Testing the correlations of five spins 3/2

Let Cᵢⱼ = 4⟨Sᵢ·Sⱼ⟩, with ħ = 1. Does any state have these values?
  (a) C₁₂ = −7.4, C₁₃ = −6.4, C₁₄ = 3.9, C₁₅ = −0.6, C₂₃ = 5, C₂₄ = −9.5, C₂₅ = −9.9, C₃₄ = −10.5, C₃₅ = −8.9, C₄₅ = 3.4
  (b) C₁₂ = 1.8, C₁₃ = −4.5, C₁₄ = −4.5, C₁₅ = −6.3, C₂₃ = −4.5, C₂₄ = −4.5, C₂₅ = −6.3, C₃₄ = 1.5, C₃₅ = 4.5, C₄₅ = 0
  (c) C₁₂ = −6.5, C₁₃ = −8.4, C₁₄ = −2.4, C₁₅ = 2.8, C₂₃ = −0.9, C₂₄ = −2.4, C₂₅ = −5.5, C₃₄ = −9.6, C₃₅ = −2.4, C₄₅ = −4.9

(a) Each lies in a pair's range, [−15, 9]. The total spin S of a group fixes Σ Sᵢ·Sⱼ over its pairs at [S(S+1) − Σ s(s+1)]/2, and two groups with largest spins a ≥ b have a scalar product of at least −b(a + 1). So sums of C have floors, which the tables test on each group of sites.

For three sites, the sum over all pairs is at least 4·(3/4 − 3·(15/4))/2, at S = 1/2. The sum from each site in turn to the rest, such as C₁₂ + C₁₃, is at least 4·(−3/2)·4.
sites | all pairs ≥ −21 | each site with the rest ≥ −24
1 2 3 | −8.8 | −13.8, −2.4, −1.4
1 2 4 | −13 | −3.5, −16.9, −5.6
1 2 5 | −17.9 | −8, −17.3, −10.5
1 3 4 | −13 | −2.5, −16.9, −6.6
1 3 5 | −15.9 | −7, −15.3, −9.5
1 4 5 | 6.7 | 3.3, 7.3, 2.8
2 3 4 | −15 | −4.5, −5.5, −20
2 3 5 | −13.8 | −4.9, −3.9, −18.8
2 4 5 | −16 | −19.4, −6.1, −6.5
3 4 5 | −16 | −19.4, −7.1, −5.5

For four sites, the sum over all pairs is at least 4·(0 − 4·(15/4))/2, at S = 0. The sum from each site in turn to the rest, such as C₁₂ + C₁₃ + C₁₄, is at least 4·(−3/2)·(11/2). The three ways of splitting them into two pairs give sums such as C₁₃ + C₁₄ + C₂₃ + C₂₄, of at least 4·(−3)·4.
sites | all pairs ≥ −30 | each site with the rest ≥ −33 | two against two ≥ −48
1 2 3 4 | −24.9 | −9.9, −11.9, −11.9, −16.1 | −7, −9, −33.8
1 2 3 5 | −28.2 | −14.4, −12.3, −10.3, −19.4 | −11.9, −11.9, −32.6
1 2 4 5 | −20.1 | −4.1, −26.8, −2.2, −7.1 | −16.1, −14.1, −10
1 3 4 5 | −19.1 | −3.1, −25.8, −3.2, −6.1 | −16.1, −14.1, −8
2 3 4 5 | −30.4 | −14.4, −14.4, −16.6, −15.4 | −38.8, −12, −10

So no state has them: C₂₃ + C₂₄ + C₂₅ + C₃₄ + C₃₅ + C₄₅ = 5 − 9.5 − 9.9 − 10.5 − 8.9 + 3.4 = −30.4 is 1.3% beyond its floor.

(b) Each lies in a pair's range, [−15, 9].

sites | all pairs ≥ −21 | each site with the rest ≥ −24
1 2 3 | −7.2 | −2.7, −2.7, −9
1 2 4 | −7.2 | −2.7, −2.7, −9
1 2 5 | −10.8 | −4.5, −4.5, −12.6
1 3 4 | −7.5 | −9, −3, −3
1 3 5 | −6.3 | −10.8, 0, −1.8
1 4 5 | −10.8 | −10.8, −4.5, −6.3
2 3 4 | −7.5 | −9, −3, −3
2 3 5 | −6.3 | −10.8, 0, −1.8
2 4 5 | −10.8 | −10.8, −4.5, −6.3
3 4 5 | 6 | 6, 1.5, 4.5

sites | all pairs ≥ −30 | each site with the rest ≥ −33 | two against two ≥ −48
1 2 3 4 | −14.7 | −7.2, −7.2, −7.5, −7.5 | −18, −5.7, −5.7
1 2 3 5 | −15.3 | −9, −9, −4.5, −8.1 | −21.6, −4.5, −4.5
1 2 4 5 | −19.8 | −9, −9, −9, −12.6 | −21.6, −9, −9
1 3 4 5 | −9.3 | −15.3, 1.5, −3, −1.8 | −4.8, −9.3, −4.5
2 3 4 5 | −9.3 | −15.3, 1.5, −3, −1.8 | −4.8, −9.3, −4.5

For five sites, the sum over all pairs is at least 4·(3/4 − 5·(15/4))/2, at S = 1/2. The sum from each site in turn to the rest, such as C₁₂ + C₁₃ + C₁₄ + C₁₅, is at least 4·(−3/2)·7.
sites | all pairs ≥ −36 | each site with the rest ≥ −42
1 2 3 4 5 | −22.8 | −13.5, −13.5, −3, −7.5, −8.1

All pass, which alone proves nothing. They belong to the mixture of 50% ↓₁↓₂↑₃↑₄↑₅, 30% (1,2)(4,5)↑₃ and 20% (3,4)↑₁↑₂↓₅, where (i,j) is a singlet and an arrow a fully polarized spin.

(c) Each lies in a pair's range, [−15, 9].

sites | all pairs ≥ −21 | each site with the rest ≥ −24
1 2 3 | −15.8 | −14.9, −7.4, −9.3
1 2 4 | −11.3 | −8.9, −8.9, −4.8
1 2 5 | −9.2 | −3.7, −12, −2.7
1 3 4 | −20.4 | −10.8, −18, −12
1 3 5 | −8 | −5.6, −10.8, 0.4
1 4 5 | −4.5 | 0.4, −7.3, −2.1
2 3 4 | −12.9 | −3.3, −10.5, −12
2 3 5 | −8.8 | −6.4, −3.3, −7.9
2 4 5 | −12.8 | −7.9, −7.3, −10.4
3 4 5 | −16.9 | −12, −14.5, −7.3

sites | all pairs ≥ −30 | each site with the rest ≥ −33 | two against two ≥ −48
1 2 3 4 | −30.2 | −17.3, −9.8, −18.9, −14.4 | −14.1, −19.4, −26.9
1 2 3 5 | −20.9 | −12.1, −12.9, −11.7, −5.1 | −12, −7, −22.8
1 2 4 5 | −18.9 | −6.1, −14.4, −9.7, −7.6 | −7.5, −11, −19.3
1 3 4 5 | −24.9 | −8, −20.4, −16.9, −4.5 | −11.6, −20.1, −18.1
2 3 4 5 | −25.7 | −8.8, −12.9, −16.9, −12.8 | −19.9, −20.9, −10.6

So no state has them: C₁₂ + C₁₃ + C₁₄ + C₂₃ + C₂₄ + C₃₄ = −6.5 − 8.4 − 2.4 − 0.9 − 2.4 − 9.6 = −30.2 is 0.67% beyond its floor.